Anticommutation bounds for the Kitaev model on a trivalent cage of 2 triangles, 2 quadrilaterals, 4 pentagons and 2 heptagons

With Pauli matrices X, Y, Z on 16 sites, H is the sum of
XᵢXⱼ on i–j = 1–3, 2–14, 4–5, 6–7, 8–9, 10–11, 12–13, 15–16
3YᵢYⱼ on i–j = 1–15, 2–3, 4–16, 5–6, 7–8, 9–10, 11–12, 13–14
ZᵢZⱼ on i–j = 1–2, 3–4, 5–9, 6–13, 7–11, 8–10, 12–16, 14–15
Bound its lowest eigenvalue E₀.

Bounds are rounded outwards (lower ones down, upper ones up). Percentages come from the printed bounds.

The 24 terms alone give E₀ ≥ −16×1 − 8×3 = −40. If strings P anticommute in pairs, (Σ cP)² = Σ c². Split H into such groups, and add up their minima:
  X₁X₃ + 3Y₂Y₃ + Z₁Z₂ ≥ −√11
  X₂X₁₄ + 3Y₁₃Y₁₄ + Z₁₄Z₁₅ ≥ −√11
  X₄X₅ + 3Y₄Y₁₆ + Z₃Z₄ ≥ −√11
  X₆X₇ + 3Y₅Y₆ + Z₆Z₁₃ ≥ −√11
  X₈X₉ + 3Y₇Y₈ + Z₈Z₁₀ ≥ −√11
  X₁₀X₁₁ + 3Y₁₁Y₁₂ + Z₇Z₁₁ ≥ −√11
  X₁₂X₁₃ + Z₁₂Z₁₆ ≥ −√2
  X₁₅X₁₆ + 3Y₁Y₁₅ ≥ −√10
  3Y₉Y₁₀ + Z₅Z₉ ≥ −√10
So E₀ ≥ −6×√11 − √2 − 2×√10 ≥ −27.639.

Halving some terms between two groups does better:
  0.5X₁X₃ + 1.5Y₁Y₁₅ + 0.5Z₁Z₂ ≥ −√2.75
  0.5X₁X₃ + 1.5Y₂Y₃ + 0.5Z₃Z₄ ≥ −√2.75
  0.5X₂X₁₄ + 1.5Y₂Y₃ + 0.5Z₁Z₂ ≥ −√2.75
  0.5X₂X₁₄ + 1.5Y₁₃Y₁₄ + 0.5Z₁₄Z₁₅ ≥ −√2.75
  0.5X₄X₅ + 1.5Y₄Y₁₆ + 0.5Z₃Z₄ ≥ −√2.75
  0.5X₄X₅ + 1.5Y₅Y₆ + 0.5Z₅Z₉ ≥ −√2.75
  0.5X₆X₇ + 1.5Y₅Y₆ + 0.5Z₆Z₁₃ ≥ −√2.75
  0.5X₆X₇ + 1.5Y₇Y₈ + 0.5Z₇Z₁₁ ≥ −√2.75
  0.5X₈X₉ + 1.5Y₇Y₈ + 0.5Z₈Z₁₀ ≥ −√2.75
  0.5X₈X₉ + 1.5Y₉Y₁₀ + 0.5Z₅Z₉ ≥ −√2.75
  0.5X₁₀X₁₁ + 1.5Y₉Y₁₀ + 0.5Z₈Z₁₀ ≥ −√2.75
  0.5X₁₀X₁₁ + 1.5Y₁₁Y₁₂ + 0.5Z₇Z₁₁ ≥ −√2.75
  0.5X₁₂X₁₃ + 1.5Y₁₁Y₁₂ + 0.5Z₁₂Z₁₆ ≥ −√2.75
  0.5X₁₂X₁₃ + 1.5Y₁₃Y₁₄ + 0.5Z₆Z₁₃ ≥ −√2.75
  0.5X₁₅X₁₆ + 1.5Y₁Y₁₅ + 0.5Z₁₄Z₁₅ ≥ −√2.75
  0.5X₁₅X₁₆ + 1.5Y₄Y₁₆ + 0.5Z₁₂Z₁₆ ≥ −√2.75
So E₀ ≥ −16×√2.75 ≥ −26.533.

From above, take a stabilizer state with Y₁Y₁₅ = Y₂Y₃ = Y₄Y₁₆ = Y₅Y₆ = Y₇Y₈ = Y₉Y₁₀ = Y₁₁Y₁₂ = Y₁₃Y₁₄ = −1. The other 16 terms average 0, as each anticommutes with one of these (X₁X₃ with Y₁Y₁₅, X₂X₁₄ with Y₂Y₃, X₄X₅ with Y₄Y₁₆, X₆X₇ with Y₅Y₆, X₈X₉ with Y₇Y₈, X₁₀X₁₁ with Y₉Y₁₀, X₁₂X₁₃ with Y₁₁Y₁₂, X₁₅X₁₆ with Y₁Y₁₅, …). So E₀ ≤ −8×3 = −24.

A Lanczos vector on 65,536 states certifies E₀ ≤ −25.44417. Relative to that upper bound, the groups are 4.3% off and the stabilizer state 5.7%. A moment bound minimizes ⟨H⟩ requiring only ⟨O†O⟩ ≥ 0, for O in the span of 1 and:
  the 48 single Paulis (13 moments after symmetry): no gain over −40
  the 24 terms, knowing only which anticommute (Lovász): E₀ ≥ −26.533, 4.3% off
  the terms, with their true products (133 moments): E₀ ≥ −26.533, 4.3% off
  + all strings on a site or bond (213 moments, 0.1 s): E₀ ≥ −26.533, 4.3% off
  + products of touching terms (616 moments, 0.3 s): E₀ ≥ −25.532, 0.35% off
  + products of any two terms (3282 moments, 24 s): E₀ ≥ −25.4475, 0.013% off

Uncertified means of each type of term:
term | Lovász | last relaxation | a ground state
XX | −0.301 | −0.182 | −0.182
YY | −0.905 | −0.935 | −0.935
ZZ | −0.301 | −0.194 | −0.193